A spin-6 Bose gas with collision energies 0, 0, 5, 0, 8, 2, 8: bounds for all particle numbers

N bosons of spin f = 6 share one spatial mode, so each has 13 states. With n_F the number of pairs of total spin F = 0, 2, 4, 6, 8, 10, 12,
H = 5 n₄ + 8 n₈ + 2 n₁₀ + 8 n₁₂.
Bound the ground-state energy E_N for every N, and the energy per pair e = lim 2E_N/N².

Bounds are rounded outwards (lower ones down, upper ones up). Pair fractions are rounded to sum to 1.

The energy per pair is linear in the fractions x_F of pairs with each F, and any condensate bounds it from above. In one Zeeman state the x_F are squared Clebsch–Gordan coefficients, and the energies are about 8 for |6⟩, 5.130 for |5⟩, 6.490 for |4⟩, 4.720 for |3⟩, 5.194 for |2⟩, 4.529 for |1⟩ and 4.403 for |0⟩. The lowest has x = (1/13, 14/143, 252/2431, 400/3553, 350/2717, 15876/96577, 30492/96577). Among all superpositions of two Zeeman states, the following have the two lowest interior minima. The state √p |5⟩ + √(1 − p) |0⟩ has at most (118/23) p² + 4.4035 (1 − p)² + 3.0661 p(1 − p), which is at most 3.130 at p = 0.444. The state √p |3⟩ + √(1 − p) |−3⟩ has at most 4.7202 p² + 4.7202 (1 − p)² + 3.4154 p(1 − p), which is at most 3.214 at p = 1/2. Varying all 13 amplitudes gives e ≤ 2.132, with x ≈ (0.0769, 0, 0, 0.3746, 0, 0.3760, 0.1725).

For k = 1, …, 12, the rank-k multipole's square, N + 2 Σ R_k(F) n_F with the 6j symbol R_k(F) = 13{6 6 F; 6 6 k}, isn't negative. So G_k = Σ R_k(F) x_F ≥ −1/(N − 1), which tends to 0. Minimizing over the x_F under such conditions bounds e from below. Start from e ≥ 0 at x₀ = 1, and each time impose the violated one that gains most. Only the closest runners-up are named, and bounds come from the unrounded minima.
1. G₁ = (−42 x₀ − 39 x₂ − 32 x₄ − 21 x₆ − 6 x₈ + 13 x₁₀ + 36 x₁₂)/42 is −1 there. Imposing G₁ ≥ 0 gives e ≥ 1.235, at x₆ = 13/34 and x₁₀ = 21/34. In its place, G₅ (which was −1.0) would give 0.496, G₃ (which was −1.0) would give no gain and G₇ (which was −1.0) would give no gain.
2. G₂ = (770 x₀ + 609 x₂ + 280 x₄ − 105 x₆ − 370 x₈ − 275 x₁₀ + 484 x₁₂)/770 is −3/11 there. Imposing G₂ ≥ 0 gives e ≥ 1.648, at x₀ = 16/65, x₁₀ = 84/115 and x₁₂ = 7/299. In its place, G₃ (which was −0.091) would give 1.533, G₄ (which was −0.12) would give 1.342 and G₈ (which was −0.050) would give 1.273.
3. G₃ = (−308 x₀ − 184 x₂ + 19 x₄ + 140 x₆ + 58 x₈ − 132 x₁₀ + 121 x₁₂)/308 is −0.55 there. Imposing G₃ ≥ 0 gives e ≥ 2.128, at x₂ ≈ 0.099, x₆ ≈ 0.346, x₁₀ ≈ 0.385 and x₁₂ ≈ 0.170. In its place, G₁₁ (which was −0.25) would give 1.739.
4. G₄ = (47124 x₀ + 17136 x₂ − 17297 x₄ − 12600 x₆ + 16542 x₈ − 1584 x₁₀ + 9801 x₁₂)/47124 is −0.034 there. Imposing G₄ ≥ 0 gives e ≥ 2.131, at x₀ ≈ 0.077, x₆ ≈ 0.375, x₁₀ ≈ 0.376 and x₁₂ ≈ 0.172. In its place, G₈ (which was −0.11) would give 2.131.
All 12 now hold. As Σ x_F = 1,
5 x₄ + 8 x₈ + 2 x₁₀ + 8 x₁₂ = 205898/96577 + (410151/96577) G₁ + (284081/96577) G₂ + (442694/482885) G₃ + (2562/28405) G₄ + (6569/1311) x₄ + (15022/1955) x₈,
so for every N, (205898/96577) N(N − 1) − (304416/37145) N ≤ 2E_N ≤ 2.132 N(N − 1).

Before rounding, the two sides agree within 10⁻⁵, so no condensate beats the best one found by more than that, while the mean over all pair states is 423/91. Unrounded, the best condensate has, for k ≤ 8, G₁ ≈ 0, G₂ ≈ 0, G₃ ≈ 0, G₄ ≈ 0, G₅ ≈ 0, G₆ ≈ 0.37, G₇ ≈ 0, G₈ ≈ 0.

At finite N, the bounds on E_N are:
N | ≥ (same certificate) | ≥ (linear program at this N) | ≤ (diagonalization) | ≤ (condensate)
4 | −3.6 | 2.4 | 4.2 | 12.8
5 | 0.8 | 6.1 | 11.1 | 21.4
6 | 7.3 | 11.4 | 19.0 | 32.0
8 | 26.9 | 27.8 | 42.2 | 59.7
9 | 39.8 | 40.0 | 57.0 | 76.8